Bounds on the addition energy of a 12-site piece of the triangular lattice in the extended Hubbard model

The sites, with one orbital each, lie on a triangular grid:

 1   2   3
   4   5   6   7
             8   9  10
                  11  12

The 19 nearest-neighbour bonds are 1–2–3, 4–5–…–12, 1–4, 2–4, 2–5, 3–5, 3–6, 6–8, 7–9, 9–11 and 10–12. The Hamiltonian is H = −t Σ hᵢⱼ + U Σ nᵢ↑nᵢ↓ + V Σ (nᵢ − 1)(nⱼ − 1), where hᵢⱼ = Σσ (c†ᵢσ cⱼσ + h.c.) hops along a bond. Here t = 1, U = 8 and V = 1.5 on the bonds, so energies are in units of t.

E(N) is the lowest energy of this finite lattice model with N electrons and any spin. We bound Δ = E(12) + E(10) − 2E(11).

Bounds are rounded outwards (lower ones down, upper ones up). Differences and percentages come from the printed numbers.

The one-electron levels are −3.3628, −2.8706, −2.0104, −0.9447, 0.2379, 0.4633, 1 (three times), 1.5873, 1.7041 and 2.1960, so 11 free electrons leave an open shell, with one in the orbital at 0.4633. Site by site, the frontier orbital is (0.44, 0.30, 0.43, −0.50, −0.51, 0.01, 0.04, 0.04, −0.06, −0.02, −0.02, 0.09) at 0.4633. The interaction alone is least for occupations such as 111111110110, 111111111110 and 111111111111, with 10, 11 and 12 electrons.

energy | N = 10 | N = 11 | N = 12 | second difference
free electrons | −17.9012 | −17.4379 | −16.9746 | 0.0000
least interaction energy | 0 | 0 | 0 | 0
best determinant found (upper bounds) | −7.788 | −6.142 | −4.367 | 0.129
Lanczos vector (upper bounds) | −10.088 | −7.885 | −5.330 | 0.352

The Lanczos vectors have spins 0, 1/2 and 0. To prove Δ > 0, lower bounds on E(10) and E(12) must add up to more than 2×(−7.885) = −15.770. For each N we minimize ⟨H⟩ over moments for which ⟨A†B⟩ is a positive semidefinite matrix and ⟨A†(Σnᵢ − N)⟩ = 0, averaging over the four permutations of the sites that preserve H, and verify the dual solution in interval arithmetic. For N = 11 every multiplet has a member with total Sᶻ = ½, so that is fixed too. Rung 0 draws A and B from 1, cᵢσ, nᵢ, nᵢ↑nᵢ↓, cᵢ↑cᵢ↓ and the spins Sᵢ, and each later rung adds a family, all together with adjoints, spin-rotated images and i ↔ j.

rung | added | most moments | seconds | E(10) ≥ | E(11) ≥ | E(12) ≥ | Δ ≥ | Δ ≤
0 | – | 635 | 0.5 | −18.862 | −17.933 | −16.231 | −19.323 | 20.448
1 | nᵢ↓cᵢ↑ on the 12 sites | 913 | 0.6 | −14.121 | −12.185 | −9.156 | −7.507 | 8.952
2 | c†ᵢσ cⱼσ′ and cᵢσ cⱼσ′ on the 19 bonds | 3339 | 20 | −11.955 | −9.940 | −7.008 | −3.193 | 4.462

No rung decides the sign of Δ, which the trial states put at 0.352. The last brackets on the three energies are 1.867, 2.055 and 1.678 wide, which makes that on Δ 7.655 wide, or 2175% of the trial states' |Δ|.

Rung 1 gives these bounds when it is told less about the sector.

rung 1 with | E(10) ≥ | E(11) ≥ | E(12) ≥ | Δ ≥ | Δ ≤
no condition on Sᶻ | −14.121 | −12.254 | −9.156 | −7.507 | 9.090
only ⟨Σnᵢ⟩ = N | −14.369 | −12.466 | −9.320 | −7.919 | 9.514

These are some of the last rung's uncertified moments, with the symmetry-averaged trial states' in brackets.

moment | N = 10 | N = 11 | N = 12
⟨n₁⟩ | 0.885 (0.900) | 0.952 (0.927) | 1.005 (0.979)
⟨n₂⟩ | 0.823 (0.815) | 0.900 (0.930) | 0.989 (1.007)
⟨n₃⟩ | 0.863 (0.805) | 0.920 (0.846) | 1.006 (1.022)
⟨n₄⟩ | 0.852 (0.886) | 0.925 (0.930) | 1.003 (1.019)
⟨n₅⟩ | 0.846 (0.772) | 0.905 (0.842) | 0.993 (1.009)
⟨n₆⟩ | 0.848 (0.901) | 0.895 (0.827) | 0.987 (0.999)
⟨n₇⟩ | 0.795 (0.810) | 0.922 (0.854) | 1.010 (0.967)
Σ⟨nᵢ↑nᵢ↓⟩ | 0.433 (0.540) | 0.509 (0.604) | 0.664 (0.643)

Around other electron numbers, rung 2 gives:

N | E(N) ≥ | E(N) ≤ | Δ ≥ | trial Δ | Δ ≤
7 | −11.634 | −10.773 | – | – | –
8 | −13.106 | −12.072 | −0.443 | 1.725 | 3.793
9 | −12.953 | −11.646 | −1.769 | 1.132 | 3.746
10 | −11.955 | −10.088 | −2.717 | 0.645 | 4.379
11 | −9.940 | −7.885 | −3.193 | 0.352 | 4.462
12 | −7.008 | −5.330 | −0.947 | 3.301 | 6.657
13 | −1.667 | 0.526 | −2.995 | 0.747 | 5.133
14 | 5.065 | 7.129 | −2.859 | 0.979 | 5.107
15 | 13.066 | 14.711 | – | – | –